Band bottom of a rhombohedral array of quantum dots with space group R3̄m

A particle in the infinite continuum has H = −∇²/(4π²) + V. The cell is spanned by two unit vectors 120° apart and a perpendicular one of length 3, with extra translations (2/3, 1/3, 1/3) and (1/3, 2/3, 2/3). With centres in fractional coordinates, V = −5 in balls of radius 0.23 centred at (0, 0, 7/30) and (0, 0, 23/30); and V = 0 elsewhere. Bound its least energy E₀.

Bounds are rounded outwards (lower ones down, upper ones up), and each term in a sum's upper bound is rounded up. Percentage widths come from the printed numbers.

The balls fill f = 6×(4π/3)×0.23³/(3×√3/2) ≈ 0.1177 of the cell. So ⟨V⟩ ≈ −0.5885, its variance is σ² ≈ 2.596, and −5 ≤ E₀ ≤ −0.58. Wave vectors are listed in the reciprocal basis, so exp(2πi G·r) is periodic for integers G = (h, j, l) with j + l − h divisible by 3, and |G|² = (4/3)[h² + hj + j² + (1/12)l²]. The ground state is periodic, and every wave but the constant has kinetic energy t = |G|² ≥ 1. Temple's bound fails, since 1 − 5 doesn't exceed ⟨V⟩. Capping all those t at 1 lowers H to 1 + V minus the projector on the constant. So E is a lower bound if 1 + V − E is positive, with harmonic mean at least 1. At E = −4.15 that mean is 1/(0.1177/0.15 + 0.8823/5.15) ≈ 1.046.

The Fourier coefficients are V(G) = V f F S, where F = 3(sin x − x cos x)/x³ at x = 2π|G| × radius, and S is the mean of exp(−2πi G·r) over the centres. Let w sum |V(G)|² over a set of equivalent G, so that by Parseval the w total σ². Off the constant, H ≥ t − 5, so by the Schur complement any E below −4 with Σ w/(t − 5 − E) ≤ ⟨V⟩ − E is a lower bound. Try E = −4.03, with F and w calculated from unrounded values:

G | count | t | x | F | S | w | w/(t − 0.97) ≤
(0, 0, 3) | 2 | 1 | 1.45 | 0.806 | −0.309 | 0.04298 | 1.433
(1, 0, 1) | 6 | 13/9 | 1.74 | 0.729 | 0.105 | 0.0121 | 0.026
(0, 1, 2) | 6 | 16/9 | 1.93 | 0.675 | −0.978 | 0.9051 | 1.121
(1, 0, 4) | 6 | 28/9 | 2.55 | 0.484 | 0.914 | 0.4065 | 0.190
(1, 1, 0) | 6 | 4 | 2.89 | 0.379 | 1 | 0.2981 | 0.099
(0, 0, 6) | 2 | 4 | 2.89 | 0.379 | −0.809 | 0.0650 | 0.022
(0, 1, 5) | 6 | 37/9 | 2.93 | 0.367 | 0.5 | 0.0698 | 0.023
(1, 1, 3) | 12 | 5 | 3.23 | 0.278 | −0.309 | 0.0307 | 0.008

The remaining 0.766, or 30% of σ², has t ≥ 49/9 and adds at most 0.172. The total, 3.094, is under ⟨V⟩ − E ≥ 3.441, so E₀ ≥ −4.03, which beats −4.15.

In real space, cut out a ball of radius 0.351 around each dot, with a free (Neumann) wall, which can only lower the energy. These don't overlap, and H ≥ 0 between them. At E = −2.63 the radial solution sin(qr)/r has q ≈ 9.673, no node, and u′/u ≈ −11.76 at r = 0.23. The outer solution, with decay rate 10.19 and no slope at the wall, has the lower value −11.87 there. Joined, they make a positive u with Hu ≥ Eu, so E₀ ≥ −2.63, which is better than −4.03.

Now keep all waves below t = Λ, and write [g] for a function's matrix in them. Schur's bound subtracts ([V²] − [V]²)/(Λ − 5 − E) from [V]. Capping the kinetic energy at Λ replaces [V] by [1/(Λ + V − E)]⁻¹ − Λ + E, since a positive g is at least [1/g]⁻¹. Either way, E is a lower bound if t plus that matrix has no eigenvalue below E.

waves | Λ | Ritz (upper) | Schur | capped | width/(⟨V⟩ − E₀) | time
1 | 1 | −0.58 | −4.65 | −4.15 | 194% | 5 ms
15 | 28/9 | −1.35 | −4.13 | −3.00 | 90% | 5 ms
53 | 52/9 | −2.19 | −3.08 | −2.64 | 24% | 15 ms
139 | 12 | −2.401 | −2.530 | −2.502 | 5.5% | 28 ms
405 | 208/9 | −2.420 | −2.463 | −2.457 | 2.0% | 0.2 s
1009 | 385/9 | −2.427 | −2.444 | −2.442 | 0.82% | 2.4 s

So −2.442 ≤ E₀ ≤ −2.427. The table's percentages take ⟨V⟩ − E₀ as 1.8385. From 139 waves on, the width falls about as Λ^−1.5. The Ritz state has kinetic energy 1.6, and 81% of its weight in the balls, which fill 12%.

Second-order perturbation theory has Σw/t ≈ 0.043 + 0.008 + 0.509 + 0.131 + 0.075 + 0.016 + 0.017 + 0.006, plus at most 0.141. Its energy, in [−1.54, −1.39], is provably too high.

At other strengths:

V scaled by | ⟨V⟩ | capped, one wave | E₀ from 405 waves
−1 | 0.59 | 0.09 | [0.232, 0.238]
0.25 | −0.15 | −0.53 | [−0.223, −0.220]
1 | −0.59 | −4.15 | [−2.457, −2.420]
4 | −2.35 | −19.13 | [−16.61, −16.39]